Order of two Bloch levels at Γ in a centred rectangular lattice with plane group c2mm

A particle in the infinite continuum has H = −∇² + V, with

V = −0.3 C₁ − 0.1 C₂
C₁ = cos x cos y
C₂ = cos 2x

The coordinates are the phases bᵢ·r of the conventional cell's reciprocal basis, so ∇² = ∂x² + 0.75∂y², with energies in units of ħ²b₁²/2m. Reciprocal vectors G = (h, j) have integer entries with h + j even, and |G|² = h² + 0.75j².

At Bloch vector k = (0, 0), sector A is odd under (x, y) → (−x, y) and (x, −y). Sector B is even under (−x, y), and odd under (x, −y). Bound their lowest levels, E_A and E_B, and Δ = E_B − E_A.

Bounds are rounded outwards (lower ones down, upper ones up). Percentages and bounds on Δ come from the printed numbers.

Term by term, V ≥ v = −(0.3×1 + 0.1×1) = −0.4.

Sector A has symmetrized waves of kinetic energy 1.75, 7, 7.75, …, of which six are needed.

function | kinetic energy t | mean square
f₁ = sin x sin y | 1.75 | 1/4
f₂ = sin 2x sin 2y | 7 | 1/4
f₃ = sin x sin 3y | 7.75 | 1/4
f₄ = sin 3x sin y | 9.75 | 1/4
f₅ = sin 3x sin 3y | 15.75 | 1/4
f₆ = sin 4x sin 2y | 19 | 1/4

C₁f₁ = (1/4) f₂
C₂f₁ = −(1/2) f₁ + (1/2) f₄
Vf₁ = 0.05 f₁ − 0.075 f₂ − 0.05 f₄
C₁f₂ = (1/4) f₁ + (1/4) f₃ + (1/4) f₄ + (1/4) f₅
C₂f₂ = (1/2) f₆
Vf₂ = −0.075 f₁ − 0.075 f₃ − 0.075 f₄ − 0.075 f₅ − 0.05 f₆

So f₁ has energy θ = 1.75 + 0.05 = 1.8, and squared couplings (after normalization) w₂ = 0.075² = 0.005625 and w₄ = 0.05² = 0.0025. Orthogonal to f₁ and f₂, H ≥ t + v ≥ 7.75 − 0.4 = 7.35. So E = 1.7985 is a lower bound if the Schur complement of H − E on f₁ and f₂ is nonnegative. Each other function lowers that by at most the product of its couplings over t + v − E, which leaves 1/4 × [[a, b], [b, c]], with
a = 0.0015 − 0.0025/7.5515 ≥ 0.00116
c = 5.2015 − 0.005625/5.5515 − 0.005625/7.5515 − 0.005625/13.5515 − 0.0025/16.8015 ≥ 5.19917
|b| = |−0.075 − 0.00375/7.5515| ≤ 0.0755
As a > 0 and ac ≥ b², E_A ≥ 1.7985. From above, f₁ + u f₂ has energy (1.8 − 0.15 u + 7 u²)/(1 + u²), and u = 0.014 gives E_A ≤ 1.7990.

Sector B starts at t = 1.75, 3, 7, …, of which five are needed.

function | t | mean square
g₁ = cos x sin y | 1.75 | 1/4
g₂ = sin 2y | 3 | 1/2
g₃ = cos 2x sin 2y | 7 | 1/4
g₄ = cos x sin 3y | 7.75 | 1/4
g₅ = cos 3x sin y | 9.75 | 1/4

C₁g₁ = (1/4) g₂ + (1/4) g₃
C₂g₁ = (1/2) g₁ + (1/2) g₅
Vg₁ = −0.05 g₁ − 0.075 g₂ − 0.075 g₃ − 0.05 g₅
C₁g₂ = (1/2) g₁ + (1/2) g₄
C₂g₂ = g₃
Vg₂ = −0.15 g₁ − 0.1 g₃ − 0.15 g₄

Here θ = 1.75 − 0.05 = 1.7, and w₂ = 0.075²×2 = 0.01125, w₃ = 0.075² = 0.005625 and w₅ = 0.05² = 0.0025. Keeping g₁ and g₂, with E = 1.6897 below 7 − 0.4:
a = 0.0103 − 0.005625/4.9103 − 0.0025/7.6603 ≥ 0.00882
c = 2.6206 − 0.01/4.9103 − 0.0225/5.6603 ≥ 2.61458
|b| = |−0.15 − 0.0075/4.9103| ≤ 0.15153
As a > 0 and ac ≥ b², E_B ≥ 1.6897. From above, g₁ + u g₂ has energy (1.7 − 0.3 u + 6 u²)/(1 + 2 u²), and u = 0.057 gives E_B ≤ 1.6915.

So far −0.1093 ≤ Δ ≤ −0.107, which already puts B lower. Now let P project on a sector's n functions of least kinetic energy, listed above or not. Ritz's upper bound ignores the rest. Schur's lower bound keeps the couplings to them, but lowers V to −0.4 among them. Aronszajn's lowers W = V + 0.4 ≥ 0 to WP(PWP)⁻¹PW, and also bounds the second level, which Temple's inequality needs.

sector | n | Ritz (upper) | Schur | Aronszajn | Temple | (upper − best lower)/splitting | time
A | 1 | 1.8000 | 1.7984 | 1.7985 | 1.7983 | 1.4% | 3 ms
A | 3 | 1.79892 | 1.79857 | 1.79857 | 1.79841 | 0.32% | 3 ms
A | 7 | 1.79859000 | 1.79858998 | 1.79858998 | 1.79858997 | 1.8×10⁻⁵% | 3 ms
B | 1 | 1.700 | 1.686 | 1.686 | 1.679 | 13% | 3 ms
B | 3 | 1.69019 | 1.68982 | 1.68982 | 1.68813 | 0.34% | 3 ms
B | 7 | 1.68984447 | 1.68984437 | 1.68984437 | 1.68984320 | 9.2×10⁻⁵% | 3 ms

Hence −0.10874563 ≤ Δ ≤ −0.10874551, and B is lower. Among all the levels at this k (uncertified), E_A is band 5 and E_B is band 2.

First-order perturbation theory gives Δ = −0.1. Second order gives 1.8 − 0.005625/5.25 − 0.0025/8 ≈ 1.798616 for A, which is provably too high, by about 0.024% of |Δ|. For B it gives 1.7 − 0.01125/1.25 − 0.005625/5.25 − 0.0025/8 ≈ 1.689616, which is provably too low, by about 0.21% of |Δ|.

Against E_B ≈ 1.6898444, at n = 3 the Ritz value, 1.6901829, is 0.0003385 too high and the Schur bound, 1.6898266, is 0.0000178 too low. The omitted part of the state has mean kinetic energy 9.6 and mean potential −0.01 (uncertified), where the bound assumes −0.4. Giving every omitted function the least of their kinetic energies, 7.75, makes the Schur bound 1.6897065, which multiplies its error by 7.7.